Sharing the kinetic energy among the terms of the potential −2/r^(3/2) + r^(3/2)

In the continuum in three dimensions, H = −∇² + V(r) (ħ = 1, mass ½), with V(r) = −2/r^(3/2) + r^(3/2). Bound the lowest level E for ℓ = 0, ℓ = 4 and ℓ = 6 by splitting H into two one-term problems. Errors, in brackets, are relative to the kinetic energy.

Bounds are rounded outwards (lower ones down, upper ones up), and the scaled levels ε are rounded down. Errors come from the printed numbers.

Give each term a share x of T = −∇². The lowest level of a sum is at least the sum of the lowest levels, which by scaling are 16ε/x³ for −2/r^(3/2) and x^(3/7) ε for r^(3/2). Each ε is the level for coefficients of unit size. It depends on λ, where the centrifugal term is (λ² − ¼)/r². Validated node counts bound ε from below. The best shares make ⟨T⟩ equal in the pieces' own ground states. Next, λ²/r² can have its own shares y, so that a piece's kinetic part is proportional to x(−d²/dr² − 1/(4r²)) + yλ²/r², and its own λ is λ√(y/x). The best y make the pieces agree on ⟨1/r²⟩ too. Moments are uncertified, as is a piece's slack, which is its energy in the true state minus its lowest level. Errors are measured from the middle of the true level's interval.

For ℓ = 0, λ = 0.5, and the true level has −4.4335 < E < −4.4334, ⟨T⟩ ≈ 15.3 and ⟨1/r²⟩ ≈ 36.5. With ε = −0.29863 and 2.70809, equal shares give −38.22 + 2.01, or E ≥ −36.3 (208%), and ⟨T⟩ ≈ 229 and 1.72. Shares 0.9887 and 0.0113 give −4.944 + 0.397, or E ≥ −4.55 (0.76%), with ⟨T⟩ ≈ 15.0 and 15.0, and ⟨1/r²⟩ ≈ 36.2 and 20.8. With both kinds of share:
term | x | y | own λ | ε | level | ⟨1/r²⟩ | share of slack
−2/r^(3/2) | 0.972 | 0.99651 | 0.50626 | −0.285448 | −4.9733 | 36.3 | 8%
r^(3/2) | 0.028 | 0.00349 | 0.17652 | 2.1806 | 0.4711 | 36.3 | 92%
This sums to E ≥ −4.503 (0.45%), so y removes 40% of the error. The radial function exp(−½r/b) has ⟨H⟩ ≈ 0.25/b² − 0.886227/b^(3/2) + 5.81586b^(3/2). At b = 0.137 that is 13.320 − 17.477 + 0.295, so E ≤ −3.86 (3.7%). The radial function exp(−½(r/b)^0.71) has ⟨H⟩ ≈ 0.0472746/b² − 0.262606/b^(3/2) + 26.9094b^(3/2). At b = 0.0556 that is 15.2925 − 20.0305 + 0.3528, so E ≤ −4.385 (0.32%).

For ℓ = 4, λ = 4.5, and the true level has 7.972734 < E < 7.972735, ⟨T⟩ ≈ 3.84 and ⟨1/r²⟩ ≈ 0.158. With ε = −0.00000809249 and 8.45069, equal shares give −0.001 + 6.279, or E ≥ 6.27 (44%), and ⟨T⟩ ≈ 0.00622 and 5.38. Shares 0.1 and 0.9 give −0.1295 + 8.0776, or E ≥ 7.948 (0.64%), with ⟨T⟩ ≈ 3.88 and 3.85, and ⟨1/r²⟩ ≈ 0.178 and 0.157. With both kinds of share:
term | x | y | own λ | ε | level | ⟨1/r²⟩
−2/r^(3/2) | 0.017 | 0.111 | 11.499 | −0.000000038066 | −0.123968 | 0.161
r^(3/2) | 0.983 | 0.889 | 4.2794 | 8.15607 | 8.096356 | 0.158
This sums to E ≥ 7.97238 (0.0092%), so y removes 99% of the error. The radial function r⁴ exp(−½(r/b)^1.8) has ⟨H⟩ ≈ 4.016287/b² − 0.506498/b^(3/2) + 4.469484b^(3/2). At b = 1.02 that is 3.860330 − 0.491674 + 4.604237, so E ≤ 7.97290 (0.0043%).

For ℓ = 6, λ = 6.5, and the true level has 10.703491 < E < 10.703492, ⟨T⟩ ≈ 4.89 and ⟨1/r²⟩ ≈ 0.101. With ε = −0.00000101928 and 11.0528, equal shares give −0.0001 + 8.212, or E ≥ 8.21 (51%), and ⟨T⟩ ≈ 0.000783 and 7.04. Shares 0.0562 and 0.9438 give −0.0919 + 10.7822, or E ≥ 10.690 (0.28%), with ⟨T⟩ ≈ 4.90 and 4.90, and ⟨1/r²⟩ ≈ 0.110 and 0.101. With both kinds of share:
term | x | y | own λ | ε | level | ⟨1/r²⟩
−2/r^(3/2) | 0.0089 | 0.0607 | 16.975 | −0.00000000389617 | −0.088428 | 0.101
r^(3/2) | 0.9911 | 0.9393 | 6.3279 | 10.8332 | 10.791774 | 0.102
This sums to E ≥ 10.70334 (0.0031%), so y removes 99% of the error. The radial function r⁶ exp(−½(r/b)^1.8) has ⟨H⟩ ≈ 5.3022176/b² − 0.376506/b^(3/2) + 5.8046923b^(3/2). At b = 1.04 that is 4.902198 − 0.354995 + 6.156434, so E ≤ 10.70364 (0.0030%).